The Neumann gap of a polyomino of 17 squares

· · · A · · ·
B · · C · D E
F · G H I J ·
K L M N · · ·
· · O P Q · ·

With ∂ψ/∂n = 0 on the boundary of these 17 unit squares, the continuum −∇² has λ₁ = 0. Bound λ₂. Where is its eigenfunction steepest?

Bounds are rounded outwards (lower ones down, upper ones up). Widths come from the printed bounds.

Let m be the mean of ψ on a square. Over adjacent pairs, Σ(m − m′)² ≤ ∫|∇ψ|², and the variance within the squares is at most ∫|∇ψ|²/π². Adding the variances between and within them gives 1/λ₂ ≤ 1/a + 1/π², where a is the gap of the squares' graph Laplacian.

Dropping GM and OP leaves a tree. Join every pair of squares by its path. By Cauchy–Schwarz, 17/a is at most the largest total length of the paths through one link.

link | smaller side | sizes | each side's summed distances to it | total length
HN | ACDEGHIJ | 8, 9 | 14, 20 | 8×9 + 9×14 + 8×20 = 358
MN | BFKLMO | 6, 11 | 11, 25 | 6×11 + 11×11 + 6×25 = 337
LM | BFKL | 4, 13 | 6, 37 | 4×13 + 13×6 + 4×37 = 278
HI | DEIJ | 4, 13 | 6, 33 | 4×13 + 13×6 + 4×33 = 262
KL | BFK | 3, 14 | 3, 50 | 3×14 + 14×3 + 3×50 = 234
IJ | DEJ | 3, 14 | 3, 46 | 3×14 + 14×3 + 3×46 = 222
FK | BF | 2, 15 | 1, 64 | 2×15 + 15×1 + 2×64 = 173
DJ | DE | 2, 15 | 1, 60 | 2×15 + 15×1 + 2×60 = 165
CH | AC | 2, 15 | 1, 40 | 2×15 + 15×1 + 2×40 = 125
NP | PQ | 2, 15 | 1, 39 | 2×15 + 15×1 + 2×39 = 123
BF | B | 1, 16 | 0, 79 | 16 + 79 = 95
DE | E | 1, 16 | 0, 75 | 16 + 75 = 91
AC | A | 1, 16 | 0, 55 | 16 + 55 = 71
PQ | Q | 1, 16 | 0, 54 | 16 + 54 = 70
MO | O | 1, 16 | 0, 46 | 16 + 46 = 62
GH | G | 1, 16 | 0, 42 | 16 + 42 = 58

So a ≥ 17/358 and λ₂ ≥ 0.0472. The full Laplacian has the diagonal (1, 1, 2, 2, 1, 2, 2, 4, 2, 2, 2, 2, 4, 3, 2, 3, 1). With 0.0974 taken off it, the pivots are 0.903, 0.903, 0.795, 1.90, 0.377, 0.795, 1.90, 2.12, 1.43, −0.055, 0.644, 0.350, 0.899, 4.17, 0.766, 1.15, 0.034. Only J's is negative, so a > 0.0974 and λ₂ ≥ 0.0964. From above, try a bilinear ψ with these corner values:

  ·   ·   ·  −7  −7   ·   ·   ·
 24  24   ·  −6  −6 −20 −20 −21
 22  22   1  −3  −7 −16 −19 −21
 19  16   5   0  −5 −14 −17   ·
 17  14   6   2   1   2   ·   ·
  ·   ·   4   3   2   2   ·   ·

Summed from A to Q, ∫|∇ψ|² = (6 + 24 + 46 + 60 + 16 + 144 + 196 + 160 + 510 + 78 + 78 + 552 + 136 + 166 + 48 + 12 + 4)/6 = 1118/3, ∫ψ² = (1524 + 19056 + 1108 + 12684 + 14770 + 14112 + 118 + 586 + 4224 + 9840 + 9840 + 4056 + 448 + 88 + 528 + 150 + 112)/36 = 23311/9 and ∫ψ = −5/4. Without its mean, ψ gives λ₂ ≤ 0.144. On triangles of diameter h, Crouzeix–Raviart elements with Liu's correction, and conforming linear ones, give these lower and upper bounds:

h | edges | lower | upper | width/upper | time
1 | 118 | 0.109 | 0.145 | 25% | 9 ms
1/2 | 440 | 0.117 | 0.132 | 11% | 20 ms
1/4 | 1696 | 0.1217 | 0.1274 | 4.5% | 30 ms
1/8 | 6656 | 0.1233 | 0.1256 | 1.8% | 0.2 s (also bounding λ₃ to λ₆)

As the last mesh also gives λ₃ ≥ 0.235, the level is simple. An accurate trial state spends these percentages of its kinetic energy in each square, uncertified:

 ·  ·  · <1  ·  ·  ·
 1  ·  ·  1  ·  3  1
 6  ·  7 11 19  6  ·
 6 21  9  7  ·  ·  ·
 ·  ·  1  1 <1  ·  ·

H, I and L take 51% of it, on 18% of the area.